Rydberg blockade on a 16-site fragment of the face-centred cubic lattice, at detuning Δ = 2

Among 16 atoms, the blockaded pairs are the path 1–2–…–6, the path 11–12–…–16, 1–3, 1–4, 2–4, 3–5, 3–6, 4–6, 5–7, 5–8, 5–9, 6–8, 6–9, 6–10, 7–9, 7–11, 8–9, 8–10, 8–11, 8–12, 9–11, 9–12, 10–12, 11–13, 11–14, 12–14, 13–15, 13–16, 14–16. No such pair may be doubly excited. In units of half the Rabi frequency, H = −Σ σˣᵢ − Δk on the allowed configurations, where k counts excited atoms and Δ = 2. Bound the lowest energy E₀.

Bounds, including those on Hψ/ψ, ⟨k⟩ and the cliques' levels, are rounded outwards (lower ones down, upper ones up). Widths come from the printed bounds.

Keeping the blockade only inside the cliques {1,2,3,4}, {5,6,8,9}, {7,11}, {10,12}, {13,14,15,16} enlarges the space, which can only lower the energy. Each clique is then a superatom whose drive grows as √size, with lowest level −(2 + √(4 + 4×4))/2 > −3.237 and −(2 + √(4 + 4×2))/2 > −2.733, so E₀ ≥ −3×3.237 − 2×2.733 = −15.177.

Off-diagonal elements are ≤ 0, so E₀ ≥ min Hψ/ψ for any ψ > 0 (Barta). The N(k) configurations with k excitations leave at most F(k) atoms free to be excited. Take ψ = 0.95ᵏ. Then Hψ/ψ (last column) is lowest for an excited set that leaves the most free:
k | N | such a set | its free atoms | F | −k/0.95 − 2k − 0.95F ≥
0 | 1 | {} | {1…16} | 16 | −15.2
1 | 16 | {1} | {5…16} | 12 | −14.46
2 | 83 | {1,7} | {6,8,10,12…16} | 8 | −13.71
3 | 162 | {1,5,10} | {11,13,14,15,16} | 5 | −13.91
4 | 104 | {1,5,10,11} | {15,16} | 2 | −14.12
5 | 8 | {1,5,10,11,15} | {} | 0 | −15.27
So this ψ gives E₀ ≥ −15.27. From above, ψ = 1.1ᵏ weights the rows by N×1.21ᵏ ≈ 1, 19.4, 122, 287, 223, 20.7. The unrounded weights give ⟨k⟩ ≥ 3.150, so E₀ ≤ −(2 + 2/1.1)⟨k⟩ ≤ −12.02.

Now let ψ be any function of k. Barta gives E₀ ≥ −14.21 if every ratio r(k) = ψ(k+1)/ψ(k) has F(k)r(k) ≤ 14.21 − 2k − k/r(k−1). Rounding each down:
  r(0) = 14.21/16 → 0.888
  r(1) = (14.21 − 2 − 1/0.888)/12 → 0.923
  r(2) = (14.21 − 4 − 2/0.923)/8 → 1.005
  r(3) = (14.21 − 6 − 3/1.005)/5 → 1.044
  r(4) = (14.21 − 8 − 4/1.044)/2 → 1.189
and finally 14.21 − 10 − 5/1.189 ≈ 0.0048 ≥ 0. This is a tridiagonal eigenproblem with squared off-diagonals (k+1)F(k) = 16, 24, 24, 20, 10. Rayleigh's upper bound replaces F(k) by its mean (k+1)N(k+1)/N(k), giving 16, 2²×83/16 ≈ 20.8, 3²×162/83 ≈ 17.6, 4²×104/162 ≈ 10.3, 5²×8/104 ≈ 1.92.

Or each excited atom brings its own factor:
atoms | neighbours | factor | true occupation ≈
1, 2, 15, 16 | 1: {2,3,4} | 1.1 | 0.37
7, 10 | 7: {5,9,11} | 1.22 | 0.41
3, 4, 13, 14 | 3: {1,2,4,5,6} | 0.53 | 0.01
5, 6, 11, 12 | 5: {3,4,6,7,8,9} | 1.1 | 0.36
8, 9 | 8: {5,6,9,10,11,12} | 0.53 | 0.01
Of the 374 configurations, none is worse than the first of these three:
  {3,7,8,13} excited, none free: −8 − 3/0.53 − 1/1.22 ≥ −14.481
  {1,5,10,11,15} excited, none free: −10 − 4/1.1 − 1/1.22 ≥ −14.457
  none excited, all free: −8×1.1 − 6×0.53 − 2×1.22 ≥ −14.420
So E₀ ≥ −14.481, against −15.27 with one factor.

Barta's and Rayleigh's bounds, each optimized separately, with parameters counted after symmetry and widths relative to the 2.877 that driving provably gains below −10:
  ψ(k), from the two tridiagonal eigenvalues (5 parameters): [−14.2069, −12.1609], 71%
  a factor per excited atom (5 parameters): [−14.4504, −12.5938], 65%
  × a function of k (9 parameters): [−13.7340, −12.6472], 38%
  × a factor per free atom (13 parameters): [−13.0899, −12.8359], 8.8%
  × second-neighbour pair factors (18 parameters): [−12.9890, −12.8650], 4.3%
  eigenvector (all 374 configurations): [−12.8771, −12.8770]

Elsewhere ψ(k) gives [−3.32, −3.15] at Δ = −4, [−8.25, −7.21] at Δ = 0 and [−100.50, −100.09] at Δ = 20. For large Δ the ends approach −5Δ − 10/Δ and −5Δ − 1.92/Δ.